Moment hierarchy for a compass-type model on the J₁–J₂ honeycomb lattice, K = (1, 0.3)

Spins 1/2 with Pauli matrices σ = (X, Y, Z) sit on the infinite J₁–J₂ honeycomb lattice. Its 2D cell has two sites (A1, A2), and A2(−1,0) is A2 shifted by (−1,0) cells. Each cell's nine bonds form two symmetry classes:
class 1, K₁ = 1: x-bonds A1–A2, A1–A2(−1,0), A1–A2(0,−1) (first neighbours, making a connected net)
class 2, K₂ = 0.3: y-bonds A1–A1(1,0), A1–A1(0,1), A1–A1(1,−1), A2–A2(1,0), A2–A2(0,1), A2–A2(1,−1) (second neighbours, making separate nets)
H = Σ K σᵞᵢσᵞⱼ counts each bond once. Here γ is the bond's own axis. Bound the ground-state energy per site, e.

Bounds and proved ranges are rounded outwards (lower ends down, upper ends up). Gaps and percentages come from the printed numbers.

Let k₁, k₂ be the means of ⟨σᵞσᵞ⟩ over each class. Then e = 1.5 k₁ + 0.9 k₂. Squares give a first bound. Products are symmetrized, so that anticommuting strings cancel, and a string outside H is bounded by ±1.
Call A1 site 0 and A2, A2(−1,0), A2(0,−1), A1(1,0), A1(−1,0), A1(0,1), A1(0,−1), A1(1,−1), A1(−1,1) sites 1 to 9, with T₁ = X₀X₁+X₀X₂+X₀X₃ and T₂ = Y₀Y₄+Y₀Y₅+Y₀Y₆+Y₀Y₇+Y₀Y₈+Y₀Y₉. For V = 3.3 + T₁ + 0.3 T₂,
  0 ≤ V² = 10.89 + 6.6 T₁ + 1.98 T₂ + T₁² + 0.6 T₁T₂ + 0.09 T₂².
On average T₁ = 3k₁, T₂ = 6k₂, T₁² ≤ 9, T₁T₂ = 0 and T₂² ≤ 24 + 12k₂, so 19.8 k₁ + 12.96 k₂ ≥ −22.05.
Multiplying by 5/72 gives e ≥ −1.53125 + R, with the remainder R = 0.125 k₁. Since k₁ ≥ −1, R ≥ −0.125. So e ≥ −1.6563.

Any state bounds e from above. These repeat a unit along the given cell vectors, perhaps with commuting or disjoint gates on top, so that interval arithmetic can evaluate them on the infinite lattice.
optimized unit | repeated by | e ≤
two unentangled spins | (1,0) (0,1) | −1.5 + 10⁻⁶
two spins with 9 commuting gates exp(−iθSᶻSᶻ), one a bond, in local axes | (1,0) (0,1) | −1.5203
one 16-site cluster | (3,−2) (1,2) | −1.5122
one 16-site cluster joined by four 4-site gates | (2,−2) (1,3) | −1.5154

The matrix ⟨P†Q⟩ over any list of operators is positive semidefinite in every state. A ground state averaged over symmetries keeps its energy, so entries can be equated under translations and 12 point operations, and many vanish or coincide by spin symmetries and time reversal. Optimizing over the remaining entries, or moments, is a semidefinite program, whose dual certificate is verified in interval arithmetic. The list is centred on A1, with 1 included, and reach is the sum of an operator's sites' distances from the centre, in bonds. For example, with A1, A2, A1(1,0), A2(−1,0) as sites 0 to 3, the matrix's real part includes
P \ Q | X₀ | X₁ | X₃ | iZ₀Y₂
X₀ | 1 | k₁ | k₁ | k₂
X₁ | k₁ | 1 | ⟨X₁X₃⟩ | 0
X₃ | k₁ | ⟨X₁X₃⟩ | 1 | 0
iZ₀Y₂ | k₂ | 0 | 0 | 1

rung | operators added (how many) | moments | e ≥ | relative gap to −1.5203 | uncertified k₁, k₂ | seconds
1 | X, Y, Z to reach 1 (30); H's own bond strings to reach 1 (9) | 12 | −1.6031 | 5.4% | −0.95, −0.20 | <0.1
2 | X, Y, Z to reach 2 (93); H's own bond strings to reach 2 (24) | 61 | −1.5841 | 4.2% | −0.96, −0.16 | <0.1
3 | other Pauli strings on bonds to reach 2 (192) | 282 | −1.5260 | 0.37% | −0.98, −0.06 | 0.2
4 | products of spins two steps apart to reach 2 (378) | 1220 | −1.5221 | 0.12% | −0.99, −0.05 | 2
5 | three-spin products to reach 2 (972) | 1220 | −1.5210 | 0.046% | −0.99, −0.05 | 2
6 | X, Y, Z to reach 3 (192); H's own bond strings to reach 5 (177); other Pauli strings on bonds to reach 3 (528) | 4793 | −1.5208 | 0.033% | −0.99, −0.04 | 68
Three-spin products live on connected triples.

Starting from rung 5's −1.5210, each group of operators is either dropped or extended by one shell, and the extensions' gains were used to choose rung 6:
operators | e ≥ if dropped | next reach (how many) | moments | e ≥ if extended
X, Y, Z | −1.5210 | 3 (192) | 3011 | −1.5210
H's own bond strings | −1.5210 | 3 (66) | 1480 | −1.5209
other Pauli strings on bonds | −1.5211 | 3 (528) | 2495 | −1.5209
products of spins two steps apart | −1.5213 | not run | – | –
three-spin products | −1.5221 | not run | – | –

Rung 6 raises the −1.6563 worked out above to −1.5208, with a separate certificate that isn't printed. So −1.5208 ≤ e ≤ −1.5203. Diagonalizing 16 sites with periods (3,−2) (1,2) gives an uncertified −1.5191, which the upper bound rules out for the infinite lattice. Minimizing and maximizing a mean under rung 5 and e ≤ −1.5203 bounds it too.
symmetry-averaged mean | rung 6, uncertified | best trial state | proved range
k₁ | −0.987 | −0.988 | −0.991 to −0.981
k₂ | −0.045 | −0.043 | −0.054 to −0.037

At other values of K₂, rung 5 and a state with commuting gates, its repeating unit and angles chosen afresh for each row, give these bounds, beside the rung's uncertified means:
K₂ | e ≥ | e ≤ | relative gap | k₁ | k₂
−0.3 | −1.5263 | −1.5248 | 0.098% | −0.98 | 0.07
−0.1 | −1.5027 | −1.5025 | 0.013% | −1.00 | 0.02
0.1 | −1.5025 | −1.5024 | 0.0067% | −1.00 | −0.02
0.5 | −1.5570 | −1.5532 | 0.24% | −0.96 | −0.08
0.7 | −1.6121 | −1.5982 | 0.87% | −0.92 | −0.11
1.1 | −1.8024 | −1.7165 | 5.0% | −0.74 | −0.21